Blume–Emery–Griffiths model on the checkerboard lattice, with J₁, J₂, J₂′, K₁ and D

The infinite checkerboard lattice consists of the integer points (x, y) with x + y odd, with metric R² = x² + y². Only symmetries that also keep the grid of points with x and y both even count. Each site has a spin S = 0 or ±1, and H = Σ J SᵢSⱼ + Σ K Sᵢ²Sⱼ² + Σ D Sᵢ², counting each pair once, with couplings labelled by symmetry class.

class | R² | example | pairs per site
1 | 2 | (1,0) to (0,1) | 2
2 | 4 | (−1,0) to (1,0) | 1
2′ | 4 | (0,1) to (2,1) | 1

Bound the ground-state energy per site, E₀, for (J₁, J₂, J₂′, K₁, D) = (3, 1, 2, 2, 1), (−3, 1, 1, 1, 3), (4, −2, 3, 4, 1), (3, 2, −2, 3, −2), (−5, 1, −1, 2, 2), (3, 1, 1, −1, 1) and (5, 4, 2, −4, −2).

With spatial averages Q = ⟨S²⟩, C = ⟨SᵢSⱼ⟩ and X = ⟨Sᵢ²Sⱼ²⟩, the energy per site is E = 2J₁C₁ + J₂C₂ + J₂′C₂′ + 2K₁X₁ + DQ. An inequality that holds in every state of a small cluster can be averaged over all the cluster's symmetry images. That makes it a linear constraint on these moments in any configuration, periodic or not. Below, a, b, c, … are the values on a cluster's sites, in order, and brackets give the classes of their pairs. Each step adds a constraint that the last optimum violates, and minimizes E again. The steps were picked from a wider search, with the final certificate known.

For (3, 1, 2, 2, 1), E = Q + 6C₁ + C₂ + 2C₂′ + 4X₁. Term by term, E ≥ −9 at the moments (Q, C₁, C₂, C₂′, X₁) = (0, −1, −1, −1, 0).
On the pair a (1,0), b (0,1) [in class 1], ab + a²b² ≥ 0 in all 3² states, so L₁ = C₁ + X₁ ≥ 0. It was −1 at the last optimum; now linear programming gives E ≥ −5 at (0, −1, −1, −1, 1).
On (−1,0), (1,0) [in class 2], a² + b² + 2ab ≥ 0 in all 3² states, so L₂ = Q + C₂ ≥ 0. It was −1; now E ≥ −4 at (0, −1, 0, −1, 1).
On the right triangle a (1,0), b (0,1), c (2,1) [ab, ac in class 1; bc in 2′], b² + c² + ab + ac + 2bc ≥ 0 in all 3³ states, so L₃ = Q + C₁ + C₂′ ≥ 0. It was −2; now E ≥ −2 at (1, −1, −1, 0, 1).
On (−1,0), (1,0), (0,1) [ac, bc in 1; ab in 2], a² + b² + 2ab + ac + bc ≥ 0 in all 3³ states, so L₄ = Q + C₁ + C₂ ≥ 0. It was −1, but (1, 0, −1, −1, 0) still reaches −2.
On the sites of L₁, −a² − b² + a²b² ≥ −1 in all 3² states, so L₅ = 1 − 2Q + X₁ ≥ 0. It was −1; now E ≥ −1 at (1/2, 0, −1/2, −1/2, 0).
The certificate is E + 1 = 3L₁ + 2L₃ + L₄ + L₅, in which no term is negative. From above, a search of periodic cells suggests S = −1 at (0,1); S = +1 at (0,3); otherwise S = 0, with periods (2,2), (2,−2) (4-site √2×√2 cell). Per cell SᵢSⱼ sums to 0 over 8, −2 over 4 and −2 over 4 pairs, which matches the optimum, so E₀ = −1.
Relative to the ordering energy (a uniformly random configuration’s energy minus this one’s), 22/9 + 1 = 31/9, the gap went 232%, 116%, 87%, 29%, 29%, 0, and dropping one constraint reopens it to 87% (L₁), 58% (L₃), 29% (L₄) or 29% (L₅). For general couplings the multipliers are 2J₁ − J₂ − J₂′ on L₁, J₂′ on L₃, J₂ on L₄, (J₂ + J₂′ − D)/2 on L₅ and (J₂ + J₂′ + 4K₁ + D − 4J₁)/2 on X₁. Varying J₂′ alone, the proof holds for 2 ≤ J₂′ ≤ 5.

For (−3, 1, 1, 1, 3), E = 3Q − 6C₁ + C₂ + C₂′ + 2X₁. With L₁ to L₅, E ≥ −7 at (0, 1, 0, −1, 0).
On the sites of L₁, the integer N = a−b has ⟨N⟩ = 0 and ⟨N²⟩ = 2Q − 2C₁, so N(N−1) ≥ 0 gives L₆ = Q − C₁ ≥ 0. It was −1; now E ≥ −3 at (1/2, 1/2, −1/2, −1, 0).
On the sites of L₁, −ab + a²b² ≥ 0 in all 3² states, so L₇ = −C₁ + X₁ ≥ 0. It was −1/2, but (1, 1, −1, −1, 1) still reaches −3.
On the sites of L₃, (b+c−2a)(b+c−2a−1) ≥ 0 gives L₈ = 3Q − 4C₁ + C₂′ ≥ 0. It was −2; now E ≥ −1 at (1, 1, −1, 1, 1).
On the sites of L₄, (2c−a−b)(2c−a−b−1) ≥ 0 gives L₉ = 3Q − 4C₁ + C₂ ≥ 0. It was −2; now E ≥ −2/3 at (2/3, 1/3, −2/3, −2/3, 1/3).
On the sites of L₃, b² + c² − ab − ac + 2bc ≥ 0 in all 3³ states, so L₁₀ = Q − C₁ + C₂′ ≥ 0. It was −1/3; now E ≥ −1/3 at (2/3, 1/3, −2/3, −1/3, 1/3).
On the sites of L₄, a² + b² + 2c² + 2ab − 2ac − 2bc − a²c² − b²c² ≥ 0 in all 3³ states, so L₁₁ = 2Q − 2C₁ + C₂ − X₁ ≥ 0. It was −1/3; now E ≥ 0 at (0, 0, 0, 0, 0).
The certificate is E = 3L₇ + L₁₀ + L₁₁. Take S = 0 everywhere. Per cell SᵢSⱼ sums to 0 over 4, 0 over 2 and 0 over 2 pairs, which matches the optimum, so E₀ = 0.
Relative to the ordering energy, 26/9, the gap went 242%, 104%, 104%, 35%, 23%, 12%, 0, and dropping one constraint reopens it to 29% (L₇), 17% (L₁₀) or 12% (L₁₁). For general couplings the multipliers are (2J₁ + J₂ + 2K₁ + D)/2 on L₂, 2J₂ + J₂′ − 2J₁ − 2D on L₇, (2J₁ − 3J₂ − 2J₂′ + 2K₁ + 3D)/2 on L₉, J₂′ on L₁₀ and 2J₂ + J₂′ − 2J₁ − 2K₁ − 2D on L₁₁. Varying K₁ alone, the proof holds for 1 ≤ K₁ ≤ 3/2.

For (4, −2, 3, 4, 1), E = Q + 8C₁ − 2C₂ + 3C₂′ + 8X₁. With L₁ to L₁₁, E ≥ −3 at (1/2, 0, 1, −1/2, 0).
On the sites of L₂, (a−b)(a−b−1) ≥ 0 gives L₁₂ = Q − C₂ ≥ 0. It was −1/2; now E ≥ −2 at (1/2, 0, 1/2, −1/2, 0).
The certificate is E + 2 = 5L₁ + 3L₃ + 2L₅ + 2L₁₂ + X₁. Take S = −1 where y ≡ 0 mod 4; S = +1 for 2; otherwise S = 0 (4-site cell). Per cell SᵢSⱼ sums to 0 over 8, 2 over 4 and −2 over 4 pairs, which matches the optimum, so E₀ = −2.
Relative to the ordering energy, 38/9 + 2 = 56/9, the gap went 16%, 0, and dropping one constraint reopens it to 80% (L₁), 32% (L₃), 32% (L₅) or 16% (L₁₂). As C₁ = L₁ − X₁, any configuration within ε of E₀ has −ε ≤ C₁ ≤ (1/5)ε.

For (3, 2, −2, 3, −2), E = −2Q + 6C₁ + 2C₂ − 2C₂′ + 6X₁. With L₁ to L₁₂, E ≥ −4 at (1, −1, 0, 1, 1).
On the sites of L₄, a² + b² + 2c² + 2ab + 2ac + 2bc − a²c² − b²c² ≥ 0 in all 3³ states, so L₁₃ = 2Q + 2C₁ + C₂ − X₁ ≥ 0. It was −1, but (2/3, −1/3, −1/3, 1, 1/3) still reaches −4.
On (0,1), (2,1) [in class 2′], (a−b)(a−b−1) ≥ 0 gives L₁₄ = Q − C₂′ ≥ 0. It was −1/3; now E ≥ −10/3 at (2/3, −1/3, −1/3, 2/3, 1/3).
On the square a (0,−1), b (−1,0), c (1,0), d (0,1), add these lines, whose means follow the arrows:
  a² + b² + c² + d² → 4Q
  2(ab + ac + bd + cd) → 8C₁
  2(ad + bc) → 4C₂
Over 3⁴ states the least sum is 0, so L₁₅ = Q + 2C₁ + C₂ ≥ 0. It was −1/3; now E ≥ −3 at (1/2, 0, −1/2, 1/2, 0).
The certificate is E + 3 = 3L₁ + (1/2)L₂ + 3L₅ + 2L₁₄ + (3/2)L₁₅. Take S = −1 where y ≡ 1 mod 4; S = +1 for 3; otherwise S = 0 (4-site cell). Per cell SᵢSⱼ sums to 0 over 8, −2 over 4 and 2 over 4 pairs, which matches the optimum, so E₀ = −3.
Relative to the ordering energy, 4/3 + 3 = 13/3, the gap went 23%, 23%, 7.7%, 0, and dropping one constraint reopens it to 23% (L₁), 69% (L₅), 23% (L₁₄) or 7.7% (L₁₅). Dropping just L₂ costs nothing. The simpler choice of S = −1 where x ≡ 1 mod 2; otherwise S = +1 (2-site cell) has moments (1, −1, 1, 1, 1), so the certificate's nonzero term is L₂ = 2, and it lies (1/2)·2 = 1 above the lower bound.

For (−5, 1, −1, 2, 2), E = 2Q − 10C₁ + C₂ − C₂′ + 4X₁. With L₁ to L₁₅, E ≥ −4 at (1, 1, 1, 1, 1).
The certificate is E + 4 = 2L₅ + 2L₇ + 2L₉ + (1 − C₂) + (1 − C₂′). Take S = −1 everywhere. Per cell SᵢSⱼ sums to 4 over 4, 2 over 2 and 2 over 2 pairs, which matches the optimum, so E₀ = −4.
As X₁ = 1 − (3/5)L₅ + (8/5)L₇ − (2/5)L₉ − (2/5)(1 − C₂), and X₁ ≤ 1 always, any configuration within ε of E₀ has 1 − (2/5)ε ≤ X₁ ≤ 1.

For (3, 1, 1, −1, 1), E = Q + 6C₁ + C₂ + C₂′ − 2X₁. With L₁ to L₁₅, E ≥ −6 at (1, −1, 1, 0, 1).
On the sites of L₃, 2a² + b² + c² + 2ab + 2ac + 2bc − a²b² − a²c² ≥ 0 in all 3³ states, so L₁₆ = 2Q + 2C₁ + C₂′ − X₁ ≥ 0. It was −1; now E ≥ −5 at (1, −1, 1, 1, 1).
The certificate is E + 5 = L₁₅ + L₁₆ + 2(1 − Q) + 2(1 + C₁) + (1 − X₁). Take S = −1 where x ≡ 1 mod 2; otherwise S = +1 (2-site cell). Per cell SᵢSⱼ sums to −4 over 4, 2 over 2 and 2 over 2 pairs, which matches the optimum, so E₀ = −5.
Relative to the ordering energy, −2/9 + 5 = 43/9, the gap went 21%, 0, and dropping one constraint reopens it to 21% (L₁₆). Dropping just L₁₅ costs nothing. For general couplings the multipliers are J₂ on L₁₅, J₂′ on L₁₆, J₂ + 2J₂′ − D on (1 − Q), 2J₁ − 2J₂ − 2J₂′ on (1 + C₁) and −J₂′ − 2K₁ on (1 − X₁). Varying J₂′ alone, the proof holds for 0 ≤ J₂′ ≤ 2. Above 2 the structure is beaten by S = −1 where x + y ≡ 1 mod 4; otherwise S = +1 (4-site √2×√2 cell), with moments (1, 0, −1, −1, 1).

For (5, 4, 2, −4, −2), E = −2Q + 10C₁ + 4C₂ + 2C₂′ − 8X₁. With L₁ to L₁₆, E ≥ −16 at (1, 0, −1, −1, 1).
The certificate is E + 16 = 2L₃ + 4L₁₅ + 8(1 − Q) + 8(1 − X₁). Take S = −1 where x + y ≡ 1 mod 4; otherwise S = +1 (4-site √2×√2 cell). Per cell SᵢSⱼ sums to 0 over 8, −4 over 4 and −4 over 4 pairs, which matches the optimum, so E₀ = −16.
The simpler choice of S = −1 where x ≡ 1 mod 2; otherwise S = +1 (2-site cell) has moments (1, −1, 1, 1, 1), so the certificate's nonzero term is L₃ = 1, and it lies 2·1 = 2 above the lower bound.

The searches whose results were kept took 0.3 s.